Frustrating spins 1/2 on an 11-site fragment of the triangular lattice

All 11 sites have spin s = 1/2. H = Σ J Sᵢ·Sⱼ over 16 bonds:
J = 1 on 1–2, 2–5, 3–6, 4–6, 6–7, 6–8, 9–11, 10–11
J = −1 on 1–4, 4–5, 8–9, 8–10
J = x on 1–5, 3–4, 7–8, 9–10
As x rises from 0, bound the first point x* at which the ground state's total spin changes.

Bounds are rounded outwards (lower ones down, upper ones up), and the intercepts and slopes of the states' lines are rounded up. Percentages come from the printed bounds.

Write H = A + xB. For x ≤ 0, Lieb–Mattis applies to the sublattices {1,3,4,5,7,8,9,10} and {2,6,11}, of spins 8×1/2 = 4 and 3×1/2 = 3/2, so S = 5/2. Let E be the lowest energy with S = 5/2, and F that of the other 5 sectors. Certified diagonalization (<0.1 s) gives, at x = 0:
S | multiplets | energy ≥ | slope ⟨B⟩ ≤
1/2 | 132 | −3.897 | 0.605
3/2 | 165 | −4.084 | 0.831
5/2 | 110 | −4.267 | 0.985
7/2 | 44 | −2.861 | 0.992
9/2 | 10 | −1.443 | 0.996
11/2 | 1 | 0.999 | 1.001

Split B into solvable pieces:
  S₁·S₅ ≥ −(1/2)×(1/2 + 1) = −0.75; likewise S₉·S₁₀
  S₃·S₄ ≥ −(1/2)×(1/2 + 1) = −0.75; likewise S₇·S₈
So B ≥ −2×0.75 − 2×0.75 = −3. By Weyl, F ≥ −4.084 − 3x while E's state at x = 0 gives E ≤ −4.266 + 0.985x, so x* ≥ 0.182/3.985 ≥ 0.0456.

E and F are concave, so they lie above their chords and below their states' lines ⟨A⟩ + x⟨B⟩. The spin holds while one of E's lines is under F's chords, and has changed once one of F's lines is under E's chords. A coarse scan first finds the spin changed at x = 1, so start there.
x = 1: E ≥ −3.294 with line −4.245 + 0.952x, and F ≥ −3.736 (S = 1/2) with line −3.349 − 0.386x.
  −4.266 + 0.985x minus F's chord is −0.182 at 0 and 0.455 at 1, so x* ≥ 1×0.182/0.637 ≥ 0.28.
  −3.349 − 0.386x minus E's chord is 0.918 at 0 and −0.441 at 1, so x* ≤ 1×0.918/1.359 ≤ 0.68.
x = 0.5: E ≥ −3.777 with line −4.263 + 0.975x, and F ≥ −3.766 (S = 3/2) with line −3.868 + 0.205x.
  [0, 0.5] is safe: at worst, at 0.5, −3.775 < −3.766.
  −4.263 + 0.975x minus F's chord is −0.0095 at 0.5 and 0.448 at 1, so x* ≥ 0.5 + 0.5×0.0095/0.4575 ≥ 0.5103.
  −3.868 + 0.205x minus E's chord is 0.0115 at 0.5 and −0.369 at 1, so x* ≤ 0.5 + 0.5×0.0115/0.3805 ≤ 0.5152.
x = 0.517: E ≥ −3.7598 with line −4.2634 + 0.9743x, and F ≥ −3.7626 (S = 3/2) with line −3.8647 + 0.1976x.
  −4.2634 + 0.9743x minus F's chord is −0.01025 at 0.5 and 0.0029131 at 0.517, so x* ≥ 0.5 + 0.017×0.01025/0.0131631 ≥ 0.5132.
  −3.8647 + 0.1976x minus E's chord is 0.0111 at 0.5 and −0.0027408 at 0.517, so x* ≤ 0.5 + 0.017×0.0111/0.0138408 ≤ 0.5137.

So 0.5132 ≤ x* ≤ 0.5137. The width is 0.097% of the lower end, and Weyl's bound reached 8.9% of that end. To first order in x, S = 1/2 would cross at (−3.897 + 4.267)/(0.985 − 0.605) ≈ 0.974. Classical spins start to cant near 0.500. Further diagonalization finds a ground state with S = 3/2 at x = 0.515; S = 1/2 at x = 1; S = 1/2 or 3/2 (tied to rounding) at x = 1.5, 2, 3, 5 and 10.